A two-dimensional donor in a disc with a harmonic potential: hypervirial bounds

In effective atomic units, H = −½∇² − 1/r + 0.005r² acts in the 2D continuum region r < 5, with ψ = 0 at r = 5. States go as e^(imφ). Use moments of the density to locate E, the lowest level with m = −1, and its force on the wall at r = R = 5, meaning −∂E/∂R at fixed potential. Levels are counted within that sector.

Bounds, including intermediate ones, are rounded outwards (lower ones down, upper ones up), and the e at which the search starts is rounded down. Gaps come from the printed numbers.

With r = 5x and e = 50E, u = √r × (radial function) obeys −u″ + Qu = eu, where Q = (3/4)/x² − 10/x + (25/4)x². Let ∫u² dx = 1 and w = u′(1)². For g(0) = 0, the commutator with g∂ + ∂g gives ⟨Dg⟩ = g(1)w, where Dg = ½g‴ + 2(e − Q)g′ − Q′g. So
  g = x: w = 2e + 10⟨1/x⟩ − 25⟨x²⟩
  g = x²: w = 4e⟨x⟩ − (3/2)⟨1/x⟩ + 30 − (75/2)⟨x³⟩
  g = x³: w = 6e⟨x²⟩ + 50⟨x⟩ − 50⟨x⁴⟩
  g = x⁴: w = 8e⟨x³⟩ + (15/2)⟨x⟩ + 70⟨x²⟩ − (125/2)⟨x⁵⟩
  g = x⁵: w = 10e⟨x⁴⟩ + 24⟨x²⟩ + 90⟨x³⟩ − 75⟨x⁶⟩
  g = x⁶: w = 12e⟨x⁵⟩ + (105/2)⟨x³⟩ + 110⟨x⁴⟩ − (175/2)⟨x⁷⟩
  g = x⁷: w = 14e⟨x⁶⟩ + 96⟨x⁴⟩ + 130⟨x⁵⟩ − 100⟨x⁸⟩
  g = x⁸: w = 16e⟨x⁷⟩ + (315/2)⟨x⁵⟩ + 150⟨x⁶⟩ − (225/2)⟨x⁹⟩
If Dg > 0 inside and g(1) ≤ 0, the two sides have opposite signs, so no level has that e. Dg is linear in e, so checking two energies excludes all between. The windows below are placed knowing the levels, from local-energy bounds.

The term 0.005r² is at least 0. Removing the wall at r = 5 lowers every level, to the Coulomb level n = 1 + 1/2 = 3/2, so E ≥ −1²/(2·1.5²) ≥ −0.2223. The search therefore starts at e = −12.

g = 2x + 12x² − 121x³ + 317x⁴ − 385x⁵ + 226x⁶ − 51x⁷ has g(1) = 0 and
  x·Dg = e(4x + 48x² − 726x³ + 2536x⁴ − 3850x⁵ + 2712x⁶ − 714x⁷) + 2 + 360x − (7345/2)x² + 12900x³ − 23235x⁴ + 26014x⁵ − (52885/2)x⁶ + 28875x⁷ − 19775x⁸ + 5100x⁹.
At e = −12 that is 2 + 312x − (8497/2)x² + 21612x³ − 53667x⁴ + 72214x⁵ − (117973/2)x⁶ + 37443x⁷ − 19775x⁸ + 5100x⁹, which stays above 0.61 on 0 < x < 1, coming closest near x = 0.24.
At e = −11 that is 2 + 316x − (8401/2)x² + 20886x³ − 51131x⁴ + 68364x⁵ − (112549/2)x⁶ + 36729x⁷ − 19775x⁸ + 5100x⁹, which stays above 0.047 on 0 < x < 1, coming closest near x = 0.26.
This excludes −12 ≤ e ≤ −11.

g = 3x + 18x² − 291x³ + 1028x⁴ − 1752x⁵ + 1643x⁶ − 822x⁷ + 173x⁸ has g(1) = 0 and
  x·Dg = e(6x + 72x² − 1746x³ + 8224x⁴ − 17520x⁵ + 19716x⁶ − 11508x⁷ + 2768x⁸) + 3 + 540x − 6840x² + 29837x³ − (144195/2)x⁴ + 116368x⁵ − (287725/2)x⁶ + 157350x⁷ − (287525/2)x⁸ + 82200x⁹ − (38925/2)x¹⁰.
At e = −11 that is 3 + 474x − 7632x² + 49043x³ − (325123/2)x⁴ + 309088x⁵ − (721477/2)x⁶ + 283938x⁷ − (348421/2)x⁸ + 82200x⁹ − (38925/2)x¹⁰, which stays above 0.31 on 0 < x < 1, coming closest near x = 0.79.
At e = −9 that is 3 + 486x − 7488x² + 45551x³ − (292227/2)x⁴ + 274048x⁵ − (642613/2)x⁶ + 260922x⁷ − (337349/2)x⁸ + 82200x⁹ − (38925/2)x¹⁰, which stays above 0.27 on 0 < x < 1, coming closest near x = 0.26.
This excludes −11 ≤ e ≤ −9.

g = x − 25x² + 143x³ − 334x⁴ + 379x⁵ − 210x⁶ + 46x⁷ has g(1) = 0 and
  x·Dg = e(2x − 100x² + 858x³ − 2672x⁴ + 3790x⁵ − 2520x⁶ + 644x⁷) + 95/2 − 750x + 4645x² − 14309x³ + (48045/2)x⁴ − 25834x⁵ + 26855x⁶ − 28425x⁷ + 18375x⁸ − 4600x⁹.
At e = 2 that is 95/2 − 746x + 4445x² − 12593x³ + (37357/2)x⁴ − 18254x⁵ + 21815x⁶ − 27137x⁷ + 18375x⁸ − 4600x⁹, which stays above 0.23 on 0 < x < 1, coming closest near x = 0.51.
At e = 4 that is 95/2 − 742x + 4245x² − 10877x³ + (26669/2)x⁴ − 10674x⁵ + 16775x⁶ − 25849x⁷ + 18375x⁸ − 4600x⁹, which stays above 0.28 on 0 < x < 1, coming closest near x = 0.56.
This excludes 2 ≤ e ≤ 4.

Local-energy bounds show that the lowest level is the only one between e = −9 and 2, with the next Δ ≈ 31.4 higher. For each degree of g, linear programs extend chains of excluded windows inwards from those two values until the steps become small, each aimed part of the way to the known level and checked exactly. On what is left, any g with g(1) = 1 puts w between the extremes of Dg.
degree | new windows | e ≥ | e ≤ | gap/Δ | w ≥ | w ≤ | seconds
4 | 0 | −9 | 2 | 0.35 | 0 | 24 | 0.05
6 | 0 | −9 | 2 | 0.35 | 6 | 23 | 0.06
8 | 10 | −8.5 | −6.7 | 0.057 | 7.1 | 9.1 | 0.2
10 | 15 | −7.79 | −7.31 | 0.015 | 7.87 | 8.39 | 0.3
12 | 16 | −7.66 | −7.40 | 0.0083 | 8.01 | 8.30 | 0.5
14 | 6 | −7.59 | −7.44 | 0.0048 | 8.09 | 8.25 | 0.3
16 | 7 | −7.519 | −7.461 | 0.0018 | 8.161 | 8.224 | 0.5
The best of these give −0.1504 ≤ E ≤ −0.1492, and the force w/(2R³) = w/250 lies between 0.03264 and 0.03290.

The eigenfunction has e ≈ −7.472, ⟨1/x⟩ ≈ 2.859, ⟨x⟩ ≈ 0.4329 and ⟨x²⟩ ≈ 0.2174 (uncertified), so the first relation reads w ≈ −14.944 + 28.590 − 5.435 ≈ 8.21.